Temple and Lehmann bounds for a harmonic trap with a Gaussian dimple in the p wave

In the continuum in three dimensions, H = −½∇² + V(r) (ħ = 1, unit mass), with V(r) = r²/2 − e^(−2r²). Bound the lowest level E with ℓ = 1, using N-term polynomials in r times r² e^(−1.75r) or in r² times r² e^(−0.5r²) as reduced radial functions. Errors are relative to the kinetic energy.

Bounds are rounded outwards (lower ones down, upper ones up), and Temple's parameter ρ is rounded down. Errors and the gap come from the printed numbers.

Temple's bound, E ≥ ⟨H⟩ − σ²/(ρ − ⟨H⟩) with σ² = ⟨H²⟩ − ⟨H⟩², follows from (H − E)(H − ρ) ≥ 0. It needs a ρ above ⟨H⟩ and no higher than the rest of this sector's spectrum. Interval arithmetic shows V + 1/r² ≥ 1719.4696 + 0.00022722625/sinh²(0.017r) − 1719.412725 sech²(0.017r). That Pöschl–Teller potential, a constant plus ½[α²s(s − 1)/sinh²(αr) − α²b(b + 1) sech²(αr)] with α = 0.017, s = 1.85 and b = 3449, adds ½[−α²(b − s − 2n)²] to that constant for n nodes. It therefore has its second level at 1719.4696 + ½[−(0.017·3445.15)²] ≈ 4.391, so take ρ = 4.39. For reference, node counting gives 2.4317069 < E < 2.4317070, with a kinetic energy near 1.31. The tables give the N-term Ritz upper bound, that state's variance and Temple bound, and Lehmann's lower bound. Brackets give errors from the middle of the node count's interval.

For u = r² e^(−1.75r), Hu/u = 3.5/r − 1.53125 + 0.5r² − e^(−2r²). ⟨1/r⟩ = 7/8 = 0.875, ⟨r²⟩ = 120/49 ≈ 2.44898 and ⟨e^(−2r²)⟩ ≈ 0.116175, so ⟨H⟩ ≈ 2.639565. The square is 12.25/r² − 10.71875/r + 2.3447265625 + 3.5r − 1.53125r² + 0.25r⁴ − 7e^(−2r²)/r + 3.0625e^(−2r²) − r²e^(−2r²) + e^(−4r²), so ⟨H²⟩ ≈ 12.505208 − 9.378906 + 2.344727 + 5.000000 − 3.750000 + 2.798834 − 1.306832 + 0.355786 − 0.070811 + 0.045299 ≈ 8.543305 and σ² ≈ 1.57600. Temple subtracts 1.57600/1.75044 ≈ 0.9003.
With u normalized and ru added, the matrices of 1, H and H² are S ≈ [[1, 1.42857], [1.42857, 2.44898]], H ≈ [[2.63956, 3.67644], [3.67644, 7.27686]] and G ≈ [[8.54331, 10.1236], [10.1236, 26.1447]]. From the unrounded entries, Ritz's equation is λ² − 7.93059λ + 13.9442 ≈ 0. Lehmann's bound, the best Temple bound in the span, is the root below ρ of det(G − ρH − λ(H − ρS)), here λ² − 16.0764λ + 28.3955 ≈ 0.
N | Ritz | its σ² | its Temple bound | Lehmann
1 | 2.64 (16%) | 1.58 | 1.73 (54%) | 1.73 (54%)
2 | 2.632 (15%) | 1.34 | 1.86 (44%) | 2.02 (31%)
3 | 2.465 (2.5%) | 0.257 | 2.33 (7.8%) | 2.377 (4.2%)
4 | 2.446 (1.1%) | 0.227 | 2.32 (8.5%) | 2.392 (3.0%)
6 | 2.4336 (0.14%) | 0.0307 | 2.417 (1.1%) | 2.4255 (0.47%)
8 | 2.43244 (0.056%) | 0.0182 | 2.4231 (0.66%) | 2.4282 (0.27%)
At N = 8 (2.1 s), the Ritz state's innermost 1% of probability carries 42% of σ², and its outermost 1% carries 40%.

For u = r² e^(−0.5r²), Hu/u = 2.5 − e^(−2r²). ⟨e^(−2r²)⟩ = √3/27 ≈ 0.0641500, so ⟨H⟩ ≈ 2.43585. The square is 6.25 − 5e^(−2r²) + e^(−4r²), so ⟨H²⟩ ≈ 6.2500000 − 0.3207501 + 0.0178885 ≈ 5.947138 and σ² ≈ 0.013773. Temple subtracts 0.013773/1.9542 ≈ 0.007048.
Adding r²u gives S ≈ [[1, 2.5], [2.5, 8.75]], H ≈ [[2.43585, 6.19654], [6.19654, 26.8126]] and G ≈ [[5.94714, 15.5805], [15.5805, 89.667]]. From the unrounded entries, Ritz's equation is λ² − 6.8574444λ + 10.765768 ≈ 0. Lehmann's is λ² − 7.375201λ + 12.01545 ≈ 0.
N | Ritz | its σ² | its Temple bound | Lehmann
1 | 2.4359 (0.32%) | 0.0138 | 2.4288 (0.22%) | 2.4288 (0.22%)
2 | 2.43355 (0.14%) | 0.0101 | 2.4283 (0.26%) | 2.4294 (0.18%)
3 | 2.43259 (0.067%) | 0.00658 | 2.4292 (0.19%) | 2.4298 (0.15%)
4 | 2.43213 (0.032%) | 0.00402 | 2.4300 (0.13%) | 2.4303 (0.11%)
6 | 2.431806 (0.0076%) | 0.00134 | 2.43112 (0.045%) | 2.43116 (0.042%)
8 | 2.431731 (0.0018%) | 0.000409 | 2.43152 (0.014%) | 2.43152 (0.014%)
At N = 8 (70 ms), the Ritz state's innermost 1% of probability carries 30% of σ², and its outermost 1% carries 18%.

With ρ = 4.39, the tables give at best 2.43152 ≤ E ≤ 2.431731, a gap of 0.016%.